The three lowest ³S levels of C⁴⁺, with the repulsion screened at κ = 3

Two electrons move in continuous space around a fixed nucleus of charge 6. In atomic units,
H = p₁²/2 + p₂²/2 − 6/r₁ − 6/r₂ + exp(−3r₁₂)/r₁₂.
The ³S sector has L = 0, even parity and antisymmetry in the positions of 1 and 2. Its continuum starts at E∞ = −18, the 1s energy of C⁵⁺. Enclose its lowest levels E₁ ≤ E₂ ≤ E₃, relative to the binding energies Bₖ = E∞ − Eₖ, taking the bound on E₄ from a homotopy.

Bounds and the final ranges are rounded outwards (lower ends down, upper ends up), but Ritz values along the path to the nearest. Gaps, shortfalls and margins come from the printed numbers, unless stated otherwise.

The start. Dropping exp(−3r₁₂)/r₁₂ leaves the hydrogenic H(0), whose lowest ³S levels are at least −22.500 (1s2s), −20.000 (1s3s), −19.125 (1s4s), −18.720 (1s5s), −18.500 (1s6s), −18.368 (1s7s), −18.282 (1s8s), −18.223 (1s9s) and −18.180 (1s10s).

The homotopy. H(t) = H(0) + t × exp(−3r₁₂)/r₁₂ increases with t, so a lower bound on a level holds for all later t. Each step picks a t at which level j is still under the known bound ρ on level j + 1, and bounds level j by Temple's inequality, Eⱼ ≥ ⟨H⟩ − σ²/(ρ − ⟨H⟩), for a function of 101 terms with variance σ². It starts from H(0)'s level 5 less a small allowance, and rounds each bound down:
t | known | ⟨H(t)⟩ | σ² | new
1 | E₅ ≥ −18.501 | −18.7131 | 2.48e-5 | E₄ ≥ −18.714
So the index falls from 5 to 4, and that level's Ritz value at t = 1 is −18.713.

The lowest Ritz values along the path, in the homotopy's space of 101 terms:
t | E₁ | E₂ | E₃ | E₄
0 | −22.500 | −20.000 | −19.125 | −18.720
0.25 | −22.468 | −19.992 | −19.122 | −18.718
0.5 | −22.437 | −19.983 | −19.118 | −18.717
0.75 | −22.407 | −19.975 | −19.115 | −18.715
1 | −22.377 | −19.967 | −19.112 | −18.713

Temple and Lehmann. Take the bound on E₄ as ρ = −18.714. No level lies between E₃ and ρ, so (H − E₃)(H + 18.714) ≥ 0. Any ψ with ⟨H⟩ < −18.714 and variance σ² then gives E₃ ≥ ⟨H⟩ − σ²/(−18.714 − ⟨H⟩). Temple's bound uses the third Rayleigh–Ritz function, and Lehmann's the function that maximizes the right-hand side, among
ψ = P(Ω) exp(−6r₁ − 1.6r₂) + P(Ω − 2) exp(−9r₁ − 9r₂) − (1 ↔ 2),
where each P(n) is any polynomial of degree n in r₁, r₂, r₁₂ (absent for n < 0). The table gives the Ritz upper bound, that function's variance, the two lower bounds, and the gap from Lehmann to Ritz.
Ω | terms | Ritz | σ² | Temple | Lehmann | gap/B₃ | seconds
1 | 4 | 0.4 | 238 | – | – | – | 0.03
2 | 10 | −17.0 | 113 | – | – | – | 0.05
3 | 21 | −19.1019 | 0.356 | −20.02 | −19.145 | 0.039 | 0.1
4 | 38 | −19.11142 | 0.00329 | −19.1197 | −19.11203 | 5.5e-4 | 0.2
5 | 63 | −19.111503 | 2.42e-4 | −19.11212 | −19.11166 | 1.4e-4 | 0.6
6 | 97 | −19.111504 | 4.14e-5 | −19.11161 | −19.111540 | 3.2e-5 | 1
7 | 142 | −19.1115049 | 8.01e-6 | −19.111526 | −19.1115107 | 5.2e-6 | 3
8 | 199 | −19.11150494 | 1.19e-6 | −19.1115080 | −19.11150579 | 7.6e-7 | 5
Up to Ω = 2 the Ritz value exceeds −18.714, so no lower bound is given. At Ω = 3, by the unrounded values, Lehmann gives up about 0.0041 in ⟨H⟩ to cut σ² from 0.356 to 0.0179. Interval arithmetic certifies −19.11150579 ≤ E₃ ≤ −19.11150494, and the upper bound gives the scale B₃ ≈ 1.112.

A certificate of 10 terms:
ψ = (1 − 4.39r₂ − 0.0863r₁₂ + 3.59r₂² + 0.0682r₁₂² − 0.119r₂³ − 0.0215r₁₂³ − 0.253r₂⁴ + 0.00307r₂r₁₂³) exp(−6r₁ − 1.6r₂) + (0.401r₂r₁₂) exp(−9r₁ − 9r₂) − (1 ↔ 2)
has ⟨H⟩ ≈ −19.11139 and σ² ≈ 7.57e-4. Subtracting 7.57e-4/0.39739 gives E₃ ≥ −19.1133, which is 0.0016 B₃ short of the upper bound. Refitting without each term in turn, with unrounded coefficients, multiplies the shortfall by 38, 45, 3.9, 23, 2.5, 1.1, 1.7, 38, 1.4, 1.3.

Where the slack in E₃ is. By quadrature, each range of the larger distance holds these shares of the Ritz function's probability and variance:
max(r₁, r₂) | probability at Ω = 6 | σ² at Ω = 3 | σ² at Ω = 6
below 0.08 | < 0.1% | 8.9% | 1.0%
0.08 to 0.6 | 1.5% | 75.9% | 69.2%
0.6 to 4 | 40.8% | 13.5% | 27.7%
4 to 10 | 57.7% | 1.7% | 2.1%
above 10 | < 0.1% | < 0.1% | < 0.1%

Level 2. The lower bound on E₃, rounded down, now serves as ρ = −19.112, with
ψ = P(Ω) exp(−6r₁ − 2.2r₂) + P(Ω − 2) exp(−9r₁ − 9r₂) − (1 ↔ 2).
Ω | terms | Ritz | σ² | Temple | Lehmann | gap/B₂ | seconds
1 | 4 | −17.4 | 145 | – | – | – | 0.02
2 | 10 | −19.94 | 0.855 | −21.0 | −20.08 | 0.071 | 0.04
3 | 21 | −19.96709 | 0.00820 | −19.9767 | −19.96805 | 4.9e-4 | 0.1
4 | 38 | −19.96735 | 8.78e-4 | −19.9684 | −19.96750 | 7.6e-5 | 0.2
5 | 63 | −19.967358 | 5.82e-5 | −19.967427 | −19.967385 | 1.4e-5 | 0.5
6 | 97 | −19.9673586 | 1.19e-5 | −19.967373 | −19.9673646 | 3.1e-6 | 1
7 | 142 | −19.96735868 | 1.97e-6 | −19.9673610 | −19.96735953 | 4.3e-7 | 2
Up to Ω = 1 the Ritz value exceeds −19.112, so no lower bound is given. At Ω = 2, by the unrounded values, Lehmann gives up about 0.015 in ⟨H⟩ to cut σ² from 0.855 to 0.122. So −19.96735953 ≤ E₂ ≤ −19.96735868, and the upper bound gives the scale B₂ ≈ 1.967.

A certificate of 9 terms:
ψ = (1 − 3.83r₂ − 0.159r₁₂ + 0.896r₂² + 0.134r₁₂² + 1.34r₂³ − 0.0477r₁₂³ + 0.00808r₂r₁₂³) exp(−6r₁ − 2.2r₂) + (0.821r₂r₁₂) exp(−9r₁ − 9r₂) − (1 ↔ 2)
has ⟨H⟩ ≈ −19.96702 and σ² ≈ 0.00121. Subtracting 0.00121/0.85502 gives E₂ ≥ −19.9685, which is 5.8e-4 B₂ short of the upper bound. Refitted without each term in turn, the shortfall grows by factors of 45, 56, 6.0, 4.3, 2.9, 110, 1.7, 1.2, 2.5.

Uncertified moments of three trial functions for E₂, where a cusp is the mean logarithmic slope of ψ at contact:
function | Ritz, Ω = 2 | Lehmann, Ω = 2 | Ritz, Ω = 7
⟨r₁⟩ = ⟨r₂⟩ | 1.168 | 1.135 | 1.268
⟨r₁₂⟩ | 2.109 | 2.044 | 2.305
⟨1/r₁₂⟩ | 0.6133 | 0.6529 | 0.5529
cusp in r₁ (Kato's value: −6) | −6.063 | −6.004 | −6.000

Level 1. The lower bound on E₂, rounded down, now serves as ρ = −19.97, with
ψ = P(Ω) exp(−6r₁ − 3.2r₂) + P(Ω − 2) exp(−9r₁ − 9r₂) − (1 ↔ 2).
Ω | terms | Ritz | σ² | Temple | Lehmann | gap/B₁ | seconds
0 | 1 | −20.156 | 144 | −795 | −795 | 180 | 0.02
1 | 4 | −22.361 | 0.878 | −22.73 | −22.420 | 0.013 | 0.01
2 | 10 | −22.37672 | 0.00281 | −22.3779 | −22.37762 | 2.1e-4 | 0.03
3 | 21 | −22.37675 | 0.00142 | −22.37735 | −22.37691 | 3.7e-5 | 0.09
4 | 38 | −22.376757 | 1.16e-4 | −22.376806 | −22.376777 | 4.6e-6 | 0.2
6 | 97 | −22.37675743 | 4.00e-6 | −22.3767591 | −22.37675823 | 1.8e-7 | 1
So −22.37675823 ≤ E₁ ≤ −22.37675743, and the upper bound gives the scale B₁ ≈ 4.377.

A certificate of 8 terms:
ψ = (r₁₂ + 33r₂² − 1.4r₁r₂ − 1.5r₁² + 1.6r₁r₁₂ − 0.4r₁₂² − 14r₂³ + 4.4r₂⁴) exp(−6r₁ − 3.2r₂) − (1 ↔ 2)
has ⟨H⟩ ≈ −22.36952 and σ² ≈ 0.0220. Subtracting 0.0220/2.39952 gives E₁ ≥ −22.3787, which is 4.4e-4 B₁ short of the upper bound. Refitted without each term in turn, the shortfall grows by factors of 4.3, 130, 1.9, 1.9, 1.9, 1.9, 14, 3.5.

What mattered for E₁. With the space at Ω = 4 restricted in one way at a time, the unrounded bounds lie this far from the unrounded Ritz value at Ω = 6, in units of B₁:
restriction | terms | Ritz above | Lehmann below
full space | 38 | 8.9e-8 | 4.3e-6
without exp(−9r₁ − 9r₂) | 35 | 2.6e-7 | 7.8e-6
no r₁₂ in P | 17 | 9.6e-5 | 0.0021
even powers of r₁₂ in P | 24 | 2.2e-5 | 0.0010
P linear in r₁₂ | 28 | 7.0e-6 | 2.9e-4
P quadratic in r₁₂ | 34 | 5.8e-7 | 3.5e-5

What the starting level buys:
start at t = 0 | steps in t | E₄ ≥ | margin over E₃'s upper bound, in B₃
E₄ ≥ −18.72 | none | −18.72 | 0.35
E₅ ≥ −18.501 | 1 | −18.714 | 0.36
E₆ ≥ −18.368 | 1, 1 | −18.714 | 0.36
E₇ ≥ −18.282 | 1, 1, 1 | −18.714 | 0.36
E₈ ≥ −18.223 | 1, 1, 1, 1 | −18.714 | 0.36
E₉ ≥ −18.18 | 1, 1, 1, 1, 1 | −18.714 | 0.36

What follows. One unit of energy is about 27.211 eV, and the approximate values come from the lower ends. The last 2 columns show how far each lower bound falls short of the best upper one, divided by that level's scale.
k | Bₖ | ≈ Bₖ in eV | H(0) | Lehmann
1 | 4.37675743 to 4.37675823 | 119 | 0.028 | 1.8e-7
2 | 1.96735868 to 1.96735953 | 53.5 | 0.017 | 4.3e-7
3 | 1.11150494 to 1.11150579 | 30.2 | 0.012 | 7.6e-7
The fourth ³S level is bound by at most 0.72.